Magnetization steps of spins 1 on a ring of 3 diamonds

All 9 sites have spin s = 1. H = Σ J Sᵢ·Sⱼ over 15 bonds:
J = 3 on 1–2, 1–3, 1–8, 1–9, 2–4, 3–4, 4–5, 4–6, 5–7, 6–7, 7–8, 7–9
J = 2 on 2–3, 5–6, 8–9
Bound the lowest energy E(S) of each total spin. With M the total Sᶻ, which M are provably the ground state's in H − hM?

Bounds on E(S) are rounded outwards (lower ones down, upper ones up). Gaps, steps and percentages come from the printed numbers.

The polarized state has E(9) = 12×3 + 3×2 = 42. A magnon Σ uᵢS⁻ᵢ lowers this by ε if εuᵢ = Σⱼ J sⱼ(uᵢ − uⱼ). Here Σⱼ J sⱼ is 12 on {1,4,7} and 8 on {2,3,5,6,8,9}, which leads to ε(ε − 10)³(ε − 18)(ε² − 18ε + 54)² = 0. The largest ε is 18. With each spin split into 2s spins 1/2, magnons are bosons whose hard cores and SᶻSᶻ repulsion (J > 0) only raise the energy, so E(9 − k) ≥ 42 − 18k, and ε is the saturation field. A mode with this ε has u = 2 on {1,4,7} and −1 on {2,3,5,6,8,9}.

For S = 3, split H − 2M into solvable pieces, whose minima add up to a lower bound. S(A) sums the spins on the sites A, and a ⊗ b → c gives the sizes of two spins and of their sum. M′ is a piece's own M:
  2 S₁·S(2,3,8,9) is least at 1 ⊗ 4 → 3: 2×(−5) = −10; likewise S₄·S(2,3,5,6) and S₇·S(5,6,8,9)
  0.5 S(1,2,3)² − M′ is least at spin 0: 0.5×0 − 1×0 = 0; likewise S(1,8,9)², S(2,3,4)², S(4,5,6)², S(5,6,7)² and S(7,8,9)²
Bonds in several pieces get their full J: 2 + 1 = 3 on 1–2; 2×1 = 2 on 2–3 (and bonds equivalent by symmetry). The pieces' fields total 2×1 = 2 on every site. Subtract the squares' s(s+1) terms, 18. The sum is −3×10 − 18 = −48, so at M = S, E(S) ≥ −48 + 2S.

A moment bound minimizes ⟨H⟩ requiring only ⟨O†O⟩ ≥ 0 for spin polynomials O of a given degree (at degree 3, scalars and vectors on connected sites), and that S² acts as S(S+1) in the moments used. From degree 2 it also uses two facts about a sector's lowest state: ⟨[H, Sᵢ·Sⱼ×Sₖ]⟩ = 0, and ⟨[O, [H, O]]⟩ ≥ 0 for O = Σ c Sᵢ·Sⱼ. At S = 3 the sizes are 5 (<0.1 s), 52 (<0.1 s) and 177 (0.1 s) moments. Certified bounds on E(S), with the pieces retuned for each S:
S | multiplets | magnons ≥ | pieces ≥ | degree 1 ≥ | degree 2 ≥ | degree 3 ≥ | trial ≤
8 | 8 | 24.000 | 24.000 | −6.001 | 23.511 | 23.999 | 24.000
7 | 36 | 6.000 | 6.000 | −22.001 | 7.050 | 7.589 | 7.646
6 | 111 | −12.000 | −12.000 | −36.001 | −7.393 | −6.879 | −6.781
5 | 258 | −30.000 | −24.000 | −48.001 | −19.799 | −19.369 | −19.275
4 | 468 | −48.000 | −36.000 | −58.001 | −30.155 | −29.857 | −29.790
3 | 672 | −66.000 | −42.000 | −57.596 | −38.325 | −38.250 | −38.243
2 | 750 | −84.000 | −44.000 | −53.857 | −36.953 | −36.425 | −36.140
1 | 603 | −102.000 | −46.000 | −49.334 | −34.839 | −34.322 | −33.986
0 | 232 | −120.000 | −48.000 | −42.001 | −32.037 | −31.870 | −31.852

Relative to the spectrum's width, about 42 + 38.243 = 80.243, the worst gaps to the trial energies are 110% for magnons (at S = 0), 20% for pieces (at S = 0), 37% for degree 1 (at S = 8), 1.1% for degree 2 (at S = 1) and 0.42% for degree 3 (at S = 1).

M = S is lowest wherever its trial energy − hS is below the lower bound − hS′ of every other spin S′. That proves these steps below saturation:
  M = 3 between h = 0 and −29.857 + 38.243 = 8.386
  M = 4 between h = −29.79 + 38.25 = 8.46 and −19.369 + 29.79 = 10.421
  M = 5 between h = −19.275 + 29.857 = 10.582 and −6.879 + 19.275 = 12.396
  M = 6 between h = −6.781 + 19.369 = 12.588 and 7.589 + 6.781 = 14.37
  M = 7 between h = 7.646 + 6.879 = 14.525 and 24 − 7.646 = 16.354
  M = 8 between h = 24 − 7.589 = 16.411 and 42 − 24 = 18
The widest of these, at 1/3 of the full M, spans 47% of the saturation field. With the upper and lower bounds swapped, the same test shows that S = 0, 1 and 2 are never lowest at any h ≥ 0.